An octomino in the magnetic field B = 2.5

· ■ ■ ■
· ■ ■ ·
■ ■ ■ ·

These unit squares have the origin at the picture's lower left corner. Bound the lowest eigenvalue λ₁ of the continuum (−i∇ − A)², with curl A = B and hard walls.

Bounds, including that on |A|, are rounded outwards (lower ones down, upper ones up). Percentages come from the printed bounds.

The flux is 2.5×8/2π = 3.18 quanta. Take A = B(0.1x − 0.5y + 0.5, 0.5x − 0.1y − 0.8).

hull corner | A/B | squared
(0, 0) | (0.5, −0.8) | 0.89
(3, 0) | (0.8, 0.7) | 1.13
(4, 2) | (−0.1, 1) | 1.01
(4, 3) | (−0.6, 0.9) | 1.17
(1, 3) | (−0.9, −0.6) | 1.17
(0, 1) | (0, −0.9) | 0.81

So |A| ≤ 1.09B, and by the triangle inequality no √λₙ moves faster than 1.09 per unit of B. If the bound so carried for level n exceeds Ritz value n − 1, Lehmann–Goerisch restores tight lower bounds below n. Each step thus spends at least one level. At B = 0, where Lehmann–Goerisch starts the chain from Liu's bound on a higher level, 3.4095 ≤ λ₁ ≤ 3.4097. Each row carries one bound to the next field, checks it against the Ritz value below it, and encloses λ₁ there.

at the old B | new B | carried bound | Ritz | λ₁
λ₂₂ ≥ 45.44 | 0.16 | (√45.44 − 0.1744)² ≥ 43.11 | λ₂₁ ≤ 42.07 | 3.411 to 3.413
λ₁₉ ≥ 41.07 | 0.24 | (√41.07 − 0.0872)² ≥ 39.95 | λ₁₈ ≤ 38.94 | 3.414 to 3.415
λ₁₈ ≥ 38.62 | 0.38 | (√38.62 − 0.1526)² ≥ 36.74 | λ₁₇ ≤ 36.07 | 3.422 to 3.423
λ₁₆ ≥ 35.45 | 0.56 | (√35.45 − 0.1962)² ≥ 33.15 | λ₁₅ ≤ 32.66 | 3.438 to 3.439
λ₁₅ ≥ 32.46 | 0.68 | (√32.46 − 0.1308)² ≥ 30.98 | λ₁₄ ≤ 30.51 | 3.452 to 3.453
λ₁₄ ≥ 30.21 | 0.78 | (√30.21 − 0.109)² ≥ 29.02 | λ₁₃ ≤ 28.65 | 3.465 to 3.466
λ₁₃ ≥ 28.47 | 1.06 | (√28.47 − 0.3052)² ≥ 25.30 | λ₁₂ ≤ 25.10 | 3.512 to 3.514
λ₁₁ ≥ 24.69 | 1.22 | (√24.69 − 0.1744)² ≥ 22.98 | λ₁₀ ≤ 22.75 | 3.546 to 3.547
λ₁₀ ≥ 22.56 | 1.32 | (√22.56 − 0.109)² ≥ 21.53 | λ₉ ≤ 21.36 | 3.569 to 3.570
λ₉ ≥ 21.29 | 1.7 | (√21.29 − 0.4142)² ≥ 17.63 | λ₈ ≤ 17.55 | 3.673 to 3.674
λ₈ ≥ 17.46 | 1.74 | (√17.46 − 0.0436)² ≥ 17.09 | λ₇ ≤ 16.93 | 3.685 to 3.686
λ₇ ≥ 16.89 | 2.04 | (√16.89 − 0.327)² ≥ 14.30 | λ₆ ≤ 14.13 | 3.787 to 3.788
λ₆ ≥ 14.09 | 2.12 | (√14.09 − 0.0872)² ≥ 13.44 | λ₅ ≤ 13.29 | 3.817 to 3.818
λ₅ ≥ 13.23 | 2.38 | (√13.23 − 0.2834)² ≥ 11.24 | λ₄ ≤ 11.04 | 3.920 to 3.922
λ₄ ≥ 10.98 | 2.5 | (√10.98 − 0.1308)² ≥ 10.13 | λ₃ ≤ 9.413 | 3.97246 to 3.97273

After 15 steps with 946 quintic functions (5.9 s), 3.97246 ≤ λ₁ ≤ 3.97273, a width of 0.048% of the magnetic shift, which is about 3.97273 − 3.4095 = 0.56323. Also 6.189 ≤ λ₂ ≤ 6.191 and 9.401 ≤ λ₃ ≤ 9.413. The Landau bound λ₁ ≥ B reaches 63% of λ₁, and the diamagnetic bound, which is the field-free 3.4095, reaches 86%. Uncertified, the field-free state has the position covariance C ≈ [0.149, 0.028; 0.028, 0.317], so its shift B² det C/tr C ≈ 0.623 in the best linear gauge is 1.11 times the true one.